The first gap of a non-separable two-dimensional optical lattice, without searching the zone

An atom in the infinite continuum has H = −(∂x² + 1.5∂y²) + V, of period 2π in each coordinate, with

V = −2 C₁ − 2.5 C₂ + 0.3 C₃ − 0.6 C₄ + C₅
C₁ = cos x
C₂ = cos y
C₃ = cos 2x
C₄ = cos x cos y
C₅ = cos x cos 2y

All quantities are dimensionless, and Eₙ(k) is the nth Bloch level. Bound Δ = min E₂(k) − max E₁(k).

Bounds are rounded outwards (lower ones down, upper ones up). Percentages and bounds on Δ come from the printed numbers.

First compare with separable potentials. For factors in [−1, 1], a product falls short of 1 by at most the sum of their shortfalls, and is at most the mean of their squares. Both bounds are exact at the origin:

−1 + cos x + cos y ≤ C₄ ≤ 1/2 + (1/4) cos 2x + (1/4) cos 2y
−1 + cos x + cos 2y ≤ C₅ ≤ 1/2 + (1/4) cos 2x + (1/4) cos 4y
V ≥ V₋ = −1.3 − cos x + 0.15 cos 2x − 2.5 cos y + 0.85 cos 2y
V ≤ V₊ = 1.1 − 2.6 cos x + 0.55 cos 2x − 3.1 cos y + 0.25 cos 4y

Their bands are sums of one-dimensional bands, whose edges are periodic or antiperiodic levels. Leaving out the constants:

axis | V₋: band 1 starts above | V₋: band 2 starts above | V₊: band 1 ends below
x | −0.355 | 0.553 | −1.343
y | −1.056 | 0.598 | −1.669

So E₁ ≤ 1.1 − 1.343 − 1.669 = −1.912 and, exciting along x, E₂ ≥ −1.3 + 0.553 − 1.056 = −1.803. That proves Δ ≥ 0.109.

Next put walls at x, y = ±π. Every Bloch state is allowed by free (Neumann) walls, and every state within hard (Dirichlet) walls obeys any Bloch condition. So at all k, E₂ is at least the second free level N₂, and E₁ at most the first hard level D₁. The box's states separate by parity. Term by term V ≥ −(2×1 + 2.5×1 + 0.3×1 + 0.6×1 + 1×1) = −6.4, and subdividing the cell proves V ≥ v = −3.91.

The factor cosⁿ(x/2) vanishes on the walls, and has ⟨−∂x²⟩ = n²/(8n − 4) and ⟨cos hx⟩ = n!²/[(n − h)!(n + h)!]. The product with n = 3 and 2 has kinetic energy 9/20 + 1/2, and ⟨C₁⟩ = 3/4, ⟨C₂⟩ = 2/3, ⟨C₃⟩ = 3/10, ⟨C₄⟩ = 1/2 and ⟨C₅⟩ = 1/8. So D₁ ≤ −2.301, which with the bound from V₋ gives Δ ≥ 0.498.

N₂ is the least of the second all-even free level and the other parities' lowest ones. To see how one is bounded, take the lowest that is odd only in x.

function | kinetic energy t | mean square
f₁ = sin(x/2) | 0.25 | 1/2
f₂ = sin(x/2) cos y | 1.75 | 1/4
f₃ = sin(3x/2) | 2.25 | 1/2
f₄ = sin(3x/2) cos y | 3.75 | 1/4
f₅ = sin(5x/2) | 6.25 | 1/2
f₆ = sin(x/2) cos 2y | 6.25 | 1/4
f₇ = sin(5x/2) cos y | 7.75 | 1/4
f₈ = sin(3x/2) cos 2y | 8.25 | 1/4
f₉ = sin(x/2) cos 3y | 13.75 | 1/4
f₁₀ = sin(3x/2) cos 3y | 15.75 | 1/4

C₁f₁ = −(1/2) f₁ + (1/2) f₃
C₂f₁ = f₂
C₃f₁ = −(1/2) f₃ + (1/2) f₅
C₄f₁ = −(1/2) f₂ + (1/2) f₄
C₅f₁ = −(1/2) f₆ + (1/2) f₈
Vf₁ = f₁ − 2.2 f₂ − 1.15 f₃ − 0.3 f₄ + 0.15 f₅ − 0.5 f₆ + 0.5 f₈
C₁f₂ = −(1/2) f₂ + (1/2) f₄
C₂f₂ = (1/2) f₁ + (1/2) f₆
C₃f₂ = −(1/2) f₄ + (1/2) f₇
C₄f₂ = −(1/4) f₁ + (1/4) f₃ − (1/4) f₆ + (1/4) f₈
C₅f₂ = −(1/4) f₂ + (1/4) f₄ − (1/4) f₉ + (1/4) f₁₀
Vf₂ = −1.1 f₁ + 0.75 f₂ − 0.15 f₃ − 0.9 f₄ − 1.1 f₆ + 0.15 f₇ − 0.15 f₈ − 0.25 f₉ + 0.25 f₁₀

Orthogonal to f₁ and f₂, H ≥ t + v ≥ 2.25 − 3.91 = −1.66. So E = −2.25 is a lower bound if the Schur complement of H − E on f₁ and f₂ is nonnegative. Each other function lowers that by at most the product of its couplings over t + v − E, which leaves 1/2 × [[a, b], [b, c]], with
a = 3.5 − 1.3225/0.59 − 0.045/2.09 − 0.1475/4.59 − 0.125/6.59 ≥ 1.185
c = 2.375 − 0.0225/0.59 − 0.405/2.09 − 0.605/4.59 − 0.01125/6.09 − 0.01125/6.59 − 0.03125/12.09 − 0.03125/14.09 ≥ 2.002
|b| = |−1.1 − 0.1725/0.59 − 0.135/2.09 − 0.275/4.59 + 0.0375/6.59| ≤ 1.512
As a > 0 and ac ≥ b², this level is at least −2.25. That is no better than the −1.803 from V₋.

In large bases of sines and cosines, Ritz's method and a Schur complement, with V ≥ −3.91 on the omitted functions, give:

walls | first function | its energy | lowest level | second level
free | 1 | 0 | [−2.349, −2.348] | [0.489, 0.490]
free | sin(y/2) | 1.625 | [−0.397, −0.396] | –
free | sin(x/2) | 1.25 | [−0.81222, −0.81221] | –
free | sin(x/2) sin(y/2) | 2.725 | [1.287, 1.288] | –
hard | cos(x/2) cos(y/2) | −1.775 | [−2.33011, −2.33010] | –

So N₂ ≥ −0.81222, from the sin(x/2) level, D₁ ≤ −2.33010, and Δ ≥ 1.51788. Conversely, E₂ ≤ −0.81221 at k = (1/2, 0) and E₁ ≥ −2.33011 at (1/2, 1/2), so Δ ≤ 1.51790. Reflected in the walls, a box's states are Bloch states, and here the walls lose nothing within the precision. Smaller bases, with at least one function for each level, fall short of that upper bound on Δ as follows.

kinetic energy up to | free functions | N₂ ≥ | D₁ ≤ | Δ ≥ | relative shortfall | time
1 | 5 | −2.95 | −1.77 | −1.18 | 178% | 29 ms
2.5 | 10 | −1.83 | −1.77 | −0.06 | 104% | 61 ms
5 | 17 | −0.92 | −2.30 | 1.38 | 9.1% | 49 ms
10 | 33 | −0.8129 | −2.3279 | 1.5150 | 0.19% | 24 ms
20 | 60 | −0.81223 | −2.32985 | 1.51762 | 0.018% | 25 ms
40 | 117 | −0.81222 | −2.33010 | 1.51788 | 0.0013% | 39 ms

Moving one pair of walls to 0 and 2π gives N₂ ≥ −2.344 and D₁ ≤ −0.798 for x; N₂ ≥ −2.336 and D₁ ≤ −0.393 for y. Each of these fails to separate the bands.